Glauber dynamics of the three-state Potts model on the honeycomb lattice

Every site of the honeycomb lattice (each site has 3 neighbours) has a colour a, b or c. A configuration's weight has a factor 3/5 per bond with equal colours and 1/2 per a. At rate 1 each site is redrawn given the rest. Bound the generator's least nonzero decay rate Δ, for all large periodic systems whose sides are multiples of 6 cells.

All bounds and ranges are rounded outwards (lower limits down, upper ones up). The percentage width comes from the printed bounds.

Dobrushin's bound. A one-site difference between two coupled copies heals at rate 1. It spreads to a neighbour no faster than its influence, the total variation by which it changes that neighbour's law. So Δ ≥ 1 − Σ influence. Throughout, outside neighbours are treated as independent, even if shared or adjacent, which only adds cases. A site's law, as one neighbour (the partner) changes, with one row for each value of its odds, up to symmetry:
other neighbours | odds a:b:c without the partner | odds if the partner is a, b, c | influence
aa | 9:50:50 | 27:250:250, 9:30:50, 9:50:30 | 20/89
ab | 3:6:10 | 9:30:50, 15:18:50, 1:2:2 | 84/415
bc | 5:6:6 | 1:2:2, 25:18:30, 25:30:18 | 12/73
bb | 25:18:50 | 15:18:50, 125:54:250, 25:18:30 | 1160/6059
Here 1 − (3·20/89) gives Δ ≥ 29/89.

Pairs. Minus the generator is a sum H of projectors hₓ = 1 − (conditional average over site x), which commute unless adjacent, so H² ≥ H + Σ{h,h′} over bonds. Also {h,h′} ≥ −c(h + h′), with c the two sites' maximal correlation given the rest. The largest distinct values:
their odds without each other | joint weights | c²
9:50:50, 9:50:50 | [[243,2250,2250], [2250,7500,12500], [2250,12500,7500]] | 400/7921
So the largest c equals the largest influence, and this gains nothing on Dobrushin.

The coefficient of h may depend on the other sites, which h leaves alone. An exact check shows {h,h′} + ah + a′h′ ≥ 0 with these a, listed by the site's odds without its partner, for partner a, b, c:
9:50:50 → 0.19, 0.23, 0.23; 25:18:50 → 0.16, 0.19, 0.21; 25:50:18 → 0.16, 0.21, 0.19; 3:6:10 → 0.17, 0.2, 0.21; 3:10:6 → 0.17, 0.21, 0.2; 5:6:6 → 0.15, 0.18, 0.18
Over its bonds, a site's a add up, for example, to 0.23 + 2·0.17 = 0.57 amid aab; 0.23 + 2·0.17 = 0.57 amid aac; 0.16 + 2·0.2 = 0.56 amid abb; 0.21 + 0.21 + 0.15 = 0.57 amid abc; 0.16 + 2·0.2 = 0.56 amid acc; 0.21 + 2·0.18 = 0.57 amid bbc; 0.21 + 2·0.18 = 0.57 amid bcc. The largest possible sum is 0.57, so Δ ≥ 0.43.

Clusters. A semidefinite program shares the products in H² among the bonds and the connected sets of k sites, so that each set's Σb{h,h′} + Σah is ≥ 0 for every boundary. Then Δ ≥ 1 − Σa, summed over the sets that contain a site.
k | shapes | boundary cases | Δ ≥ (each a constant) | Δ ≥ (each a depends on the neighbours) | unknowns in the latter | seconds
2 | 1 | 21 | 0.325 | 0.445 | 18 | 0.02
3 | 1 | 84 | 0.371 | 0.463 | 56 | 0.7
Without the positive products of non-neighbours, k = 3 gives 0.460.

Upper bound. Δ ≤ ⟨H²⟩/⟨H⟩ for any test function. Take Σεₓuₓ, with u = 0, 1, −1 on a, b, c and ε alternating in sign. With dₓ = hₓuₓ, the ratio is 1 + 2Σ_bonds Re(ε*ε′)⟨dd′⟩/Σ_sites |ε|²⟨d²⟩. Each average lies between its extremes over all boundary conditions of a surrounding patch:
patch | ⟨d²⟩ | ⟨dd′⟩ | Δ ≤
6 sites (0.01 s) | 0.646 to 0.713 | 0.104 to 0.125 | 0.563
10 sites (0.04 s) | 0.681 to 0.703 | 0.11 to 0.123 | 0.531
12 sites (0.2 s) | 0.683 to 0.7 | 0.113 to 0.122 | 0.516
Per cell, the last is 1 + (−6·0.113)/(2·0.7). So 0.463 ≤ Δ ≤ 0.516, a width of 10% of the upper bound.